A dodecomino in the magnetic field B = 1.2

· ■ ■ · · ·
■ ■ ■ ■ ■ ■
■ ■ ■ ■ · ·

These unit squares have the origin at the picture's lower left corner. Bound the lowest eigenvalue λ₁ of the continuum (−i∇ − A)², with curl A = B and hard walls.

Bounds, including that on |A|, are rounded outwards (lower ones down, upper ones up). Percentages come from the printed bounds.

The flux is 1.2×12/2π = 2.29 quanta. Take A = B(−0.7y + 1, 0.3x − 0.7).

hull corner | A/B | squared
(6, 1) | (0.3, 1.1) | 1.3
(6, 2) | (−0.4, 1.1) | 1.37
(3, 3) | (−1.1, 0.2) | 1.25
(1, 3) | (−1.1, −0.4) | 1.37
(0, 2) | (−0.4, −0.7) | 0.65
(0, 0) | (1, −0.7) | 1.49
(4, 0) | (1, 0.5) | 1.25

So |A| ≤ 1.23B, and by the triangle inequality no √λₙ moves faster than 1.23 per unit of B. If the bound so carried for level n exceeds Ritz value n − 1, Lehmann–Goerisch restores tight lower bounds below n. Each step thus spends at least one level. At B = 0, where Lehmann–Goerisch starts the chain from Liu's bound on a higher level, 2.2790 ≤ λ₁ ≤ 2.2793. Each row carries one bound to the next field, checks it against the Ritz value below it, and encloses λ₁ there.

at the old B | new B | carried bound | Ritz | λ₁
λ₁₅ ≥ 22.45 | 0.22 | (√22.45 − 0.2706)² ≥ 19.95 | λ₁₄ ≤ 19.83 | 2.285 to 2.286
λ₁₄ ≥ 19.80 | 0.26 | (√19.80 − 0.0492)² ≥ 19.36 | λ₁₃ ≤ 19.22 | 2.288 to 2.289
λ₁₃ ≥ 19.09 | 0.34 | (√19.09 − 0.0984)² ≥ 18.23 | λ₁₂ ≤ 18.12 | 2.294 to 2.296
λ₁₂ ≥ 18.07 | 0.55 | (√18.07 − 0.2583)² ≥ 15.94 | λ₁₁ ≤ 15.86 | 2.320 to 2.321
λ₁₁ ≥ 15.74 | 0.62 | (√15.74 − 0.0861)² ≥ 15.06 | λ₁₀ ≤ 15.00 | 2.331 to 2.333
λ₁₀ ≥ 14.88 | 0.67 | (√14.88 − 0.0615)² ≥ 14.40 | λ₉ ≤ 14.27 | 2.340 to 2.341
λ₉ ≥ 14.24 | 0.89 | (√14.24 − 0.2706)² ≥ 12.27 | λ₈ ≤ 12.22 | 2.387 to 2.388
λ₈ ≥ 12.16 | 0.92 | (√12.16 − 0.0369)² ≥ 11.90 | λ₇ ≤ 11.80 | 2.394 to 2.396
λ₇ ≥ 11.75 | 1.05 | (√11.75 − 0.1599)² ≥ 10.67 | λ₆ ≤ 10.62 | 2.429 to 2.430
λ₆ ≥ 10.51 | 1.14 | (√10.51 − 0.1107)² ≥ 9.804 | λ₅ ≤ 9.652 | 2.456 to 2.457
λ₅ ≥ 9.598 | 1.2 | (√9.598 − 0.0738)² ≥ 9.146 | λ₄ ≤ 7.784 | 2.47519 to 2.47547

After 11 steps with 1426 quintic functions (2.5 s), 2.47519 ≤ λ₁ ≤ 2.47547, a width of 0.14% of the magnetic shift, which is about 2.47547 − 2.2790 = 0.19647. Also 4.372 ≤ λ₂ ≤ 4.374 and 5.970 ≤ λ₃ ≤ 5.971. The Landau bound λ₁ ≥ B reaches 48% of λ₁, and the diamagnetic bound, which is the field-free 2.2790, reaches 92%. Uncertified, the field-free state has the position covariance C ≈ [0.409, −0.002; −0.002, 0.250], so its shift B² det C/tr C ≈ 0.223 in the best linear gauge is 1.14 times the true one.